Zero-point isotope shift between ⁹Be¹⁴N and ⁹Be¹⁵N

The ⁴Σ⁻ state of ⁹Be¹⁴N, not rotating and with electron spin ignored, is modelled in cm⁻¹ on the whole line by

H = −12.2976 d²/dx² + V, V = 17180y² + 1700y³ − 1200y⁴ − 2200y⁵, y = 1 − e⁻ˣ < 1.

Here x = 2(r − 1.618) for a bond length r in Å, and the reduced mass 5.48324 u gives the kinetic coefficient K = 12.2976. V was fitted to CCSD(T)/def2-TZVPP energies from 1.34 to 2.15 Å (rms error 10 cm⁻¹ about its unrounded minimum) and made to keep a single well outside that range; the rounded numbers define H.

For ⁹Be¹⁵N (reduced mass 5.62977 u) V is the same and K = 11.9775. With E(K) the lowest eigenvalue, bound Δ = E(12.2976) − E(11.9775), and the rms spread of r in ⁹Be¹⁴N. All claims are about this model, not about experiment.

Bounds, including derived ones and any figure marked "at least", are rounded outwards (lower ones down, upper ones up). Percentages of Δ come from the printed bounds, and ⟨V⟩ is the printed upper bound less the kinetic energy.

Sturm's theorem gives V ≥ 15480y², a Morse curve, so at each K used below

E(K) ≥ √(15480K) − K/4.

This is 433.2 for ⁹Be¹⁴N and 427.6 for ⁹Be¹⁵N. The state exp(−px − be⁻ˣ) has kinetic energy Kp/2. For ⁹Be¹⁴N, p = 36.87 and b = 37.3 give 226.7063 and ⟨V⟩ ≈ 229.4960, so E ≤ 456.2023, with energy variance 36.70. For ⁹Be¹⁵N, p = 37.27 and b = 37.7 give 223.2007 and ⟨V⟩ ≈ 227.0690, so E ≤ 450.2697, with energy variance 33.13. From V ≥ 15400y², the next levels are at least 1277.8 and 1261.4. Temple's inequality subtracts 36.70/821.60 and 33.13/811.13, leaving the lower bounds 456.1575 and 450.2287.

Subtracting gives −18 ≤ Δ ≤ 29 with the Morse bound, which does not even fix the sign. But H is linear in K, so E(K) is concave, and the slope Δ/0.3201 lies between those of chords reaching a distance h further out on either side, to fictitious masses. Errors in E are then multiplied by 0.3201/h, while curvature costs more as h grows. With h = 6, the Morse formula gives E(18.2976) ≥ 527.6 and E(5.9775) ≥ 302.6, so

(527.6 − 456.2023)/6 ≤ Δ/0.3201 ≤ (450.2697 − 302.6)/6, or 3.8 ≤ Δ ≤ 7.9.

The table repeats this with three grades of bound on E, each also calculated at the fictitious masses. The last multiplies the trial state by a sextic in y (6 ms per mass), which gives [456.1900198, 456.1900224] and [450.2577915, 450.2577938] for the two real ones.

Δ from | Morse | Temple | Temple, 7 functions
subtraction | [−18, 29] | [5.887, 5.974] | [5.9322260, 5.9322309]
h = 6 | [3.8, 7.9] | [5.2, 7.1] | [5.3, 7.1]
h = 2 | [1.6, 9.6] | [5.66, 6.26] | [5.66, 6.25]
h = 0.5 | [−10, 21] | [5.80, 6.07] | [5.83, 6.04]
h = 0.1 | [−69, 79] | [5.74, 6.12] | [5.88, 5.99]
h = 0.02 | [−364, 370] | [5.2, 6.7] | [5.890, 5.975]

With the Morse bound, chords at h = 6 narrow the width from 792% of Δ to 69%. With Temple's, subtraction (1.5% of Δ) beats the best chords (4.6%, at h = 0.5). With 7 functions, subtraction (8.3×10⁻⁵% of Δ) beats the best chords (1.4%, at h = 0.02). The table's best ends give 5.9322260 ≤ Δ ≤ 5.9322309 cm⁻¹. The harmonic rule √17180·(√12.2976 − √11.9775) = 6.02159 is too high by at least 0.089; less the Morse term 0.3201/4 it is 5.94157, too high by at least 0.0093.

The slope dE/dK is ⟨−d²/dx²⟩. Chords to K = 12.2976 ± 0.01, with 11 functions, put it between 18.4054 and 18.4131, so Heisenberg's inequality gives Var x ≥ 1/(4·18.4131). In the other direction, the sum rule Σₙ(Eₙ − E₀)|x₀ₙ|² = 12.2976 gives Var x ≤ 12.2976/(E₁ − E₀). From V ≥ 15480y², E₂ ≥ 2104, and Lehmann's method with 10 functions proves E₁ − E₀ ≥ 895.195. Dividing by the scale 2 Å⁻¹, the rms spread of r in ⁹Be¹⁴N lies in [5.826, 5.861] pm. A grid solution has 5.843 pm, with 1.2% of the sum rule beyond n = 1 (both uncertified). The harmonic value 5.7830 pm is too low by at least 0.042 pm.

Gaps and ratios use the printed bounds unless stated. Intermediate decimals and uncertified values are each rounded from full precision.